The dipole moment μ_z of 1H-tetrazole from energy bounds alone

1H-Tetrazole, CH₂N₄, is the planar ring NH–N–N–N–CH, numbered 1 to 5 in that order. The ring atoms lie on a circle in the yz plane, with z pointing from its centre to N1 and numbers increasing from +z towards +y, and outside bonds are radial. It has N1–N2 = 1.33, N2–N3 = 1.29, N3–N4 = 1.36, N4–C5 = 1.31, C5–N1 = 1.36, N–H = 1.01 and C–H = 1.09 Å. Ĥ is the Coulomb Hamiltonian of 6 π electrons (30 more are frozen) in 5 orbitals: π₁² π₂² π₃² of Hartree–Fock (RHF) in cc-pVDZ, and the 2 virtual π combinations closest to the STO-3G space. Its rounded integrals define a finite-basis problem, not the continuum one. Energies are in mEh, with totals counted from E(RHF) = −256.773 Eh. The Fock levels are π₁ −675 (35% on N1), π₂ −454 (43% on N1), π₃ −413 (34% each on C5 and N2), π₄ 208 (39% on N2) and π₅ 269 (40% on N4). Percentages are uncertified weights of orbitals on atoms and, below, of vectors in excitations i → a of the RHF determinant (only the largest are listed).

ψ is the lowest of 50 ¹A′ states (in Cs), and A is the dipole moment μ_z, Σqz over all charges q, about the centre of nuclear charge (in D). Operators are projected on these states. Enclose ⟨A⟩ in ψ from the concavity of the lowest energy of Ĥ + λA, using a sharp floor under the second level and these trial states, found anew at each λ in fixed orbitals: Ritz vectors in the Hartree–Fock determinant's Krylov spaces. Bounds are rounded outwards. Widths are taken from the printed bounds; other table entries, intermediate steps and diagnostics use unrounded values.

As exceptions, the worked example's bounds on ⟨A⟩, its δ, each λ* and ratios quoted in the text come from the printed numbers. The Ritz bound U is rounded up, and Temple's L down.

Shell by shell, RHF gives 5.124 (frozen electrons) − 2×1.057 (π₁) + 2×0.303 (π₂) + 2×0.672 (π₃) ≈ 4.96. A's spectrum lies between A₋ = −10.3 and A₊ = 21.2. With ψ as a trial state, the lowest ¹A′ level of Ĥ + λ(A − 5) obeys E₀(λ) ≤ E₀(0) + λ(⟨A⟩ − 5). So ⟨A⟩ is enclosed by a Ritz bound U ≥ E₀(0) and Temple's L = E − σ²/(β − E) ≤ E₀(±λ), where E and σ are a trial state's mean energy and spread. β is the second level (at λ = 0, 35% π₂ → π₄) rounded down, and is proved by an untimed Cholesky factorization after lifting the lowest state. λ is in mEh per D.

Krylov 4 (4 functions) has U = −61.248. At λ = 2, L = −61.7128 − 13.597²/(253 + 61.7128) ≈ −62.301, so ⟨A⟩ ≥ 5 + (−62.301 + 61.248)/2 ≈ 4.47. At λ = −2, L = −61.1310 − 10.525²/(259 + 61.1310) ≈ −61.478, so ⟨A⟩ ≤ 5 + (−61.248 + 61.478)/2 ≈ 5.12.
λ | E | σ | β | L | ⟨A⟩
−10 | −64.135 | 8.97 | 266 | −64.379 | ≤ 5.32
−5 | −61.604 | 8.96 | 262 | −61.853 | ≤ 5.13
−2 | −61.131 | 10.5 | 259 | −61.478 | ≤ 5.12
−1 | −61.147 | 11.2 | 257 | −61.543 | ≤ 5.30
−0.5 | −61.187 | 11.6 | 257 | −61.610 | ≤ 5.73
0 | −61.249 | 12.0 | 256 | −61.701 | –
0.5 | −61.332 | 12.4 | 256 | −61.815 | ≥ 3.86
1 | −61.437 | 12.8 | 255 | −61.953 | ≥ 4.29
2 | −61.713 | 13.6 | 253 | −62.301 | ≥ 4.47
5 | −63.058 | 16.2 | 249 | −63.894 | ≥ 4.47
10 | −67.019 | 20.3 | 240 | −68.365 | ≥ 4.28

Summed over excited states, the uncertified curvature −E₀″(0) is χ = 2×3.42²/438 (33% π₂ → π₄) + 2×2.12²/470 (58% π₂ → π₅) + 2×1.50²/558 (50% π₁ → π₄) + 2×1.12²/669 (26% π₂ π₃ → π₄²) + … ≈ 0.0891. If the uncertainty δ = U − L(0) = 0.453 and χ stayed constant, ±λ would give a width of 2δ/λ + χλ, which is least, 0.57, at λ* = √(0.906/0.0891) ≈ 3.2. Of the actual 0.65, rounding aside, about 50% comes from the errors of L, 28% from curvature and the rest from the error of U. Upper bounds E cannot replace L: doing so at λ = ±0.2 would claim [4.846, 4.863], and miss the true 4.832.

For each trial space, trying round λ in a range set by λ*, the excitation gap and A's spread, and with the width in units of 0.127, the distance from RHF's 4.959 to the uncertified true 4.832:
trial | dimension | ms each | δ | λ* | best λ tried | lower | upper | width
RHF | 1 | <0.1 | 210 | 69 | ±20 | −10 | 18 | 220
Krylov 2 | 2 | 0.1 | 20 | 21 | ±20 | 2.2 | 7.1 | 39
Krylov 4 | 4 | 0.2 | 0.45 | 3.2 | ±2 | 4.47 | 5.12 | 5.1
Krylov 6 | 6 | 0.2 | 0.020 | 0.67 | ±0.5 | 4.76 | 4.90 | 1.1
Krylov 8 | 8 | 0.3 | 0.00068 | 0.12 | ±0.1 | 4.820 | 4.844 | 0.19

From Krylov 4 to Krylov 8, δ shrinks 660-fold and the width 27-fold. The RHF value, 4.9586, is first excluded by Krylov 6, and Krylov 8 proves that correlation in this space lowers ⟨A⟩ by 0.114 to 0.139 D. ⟨A⟩ is positive, as Krylov 2 is the first to prove. Of the uncertified shift, −0.127, changes of occupation (chiefly π₁ −0.028, π₂ −0.041, π₃ −0.073, π₄ +0.079 and π₅ +0.062) supply 0.057. The other −0.184 is off-diagonal, A_pq times the density matrix, with its largest terms from π₁–π₂ (2×3.88×(−0.0182) ≈ −0.14), π₂–π₄ (2×2.68×(−0.0118) ≈ −0.063) and π₃–π₄ (2×1.01×0.0143 ≈ 0.029).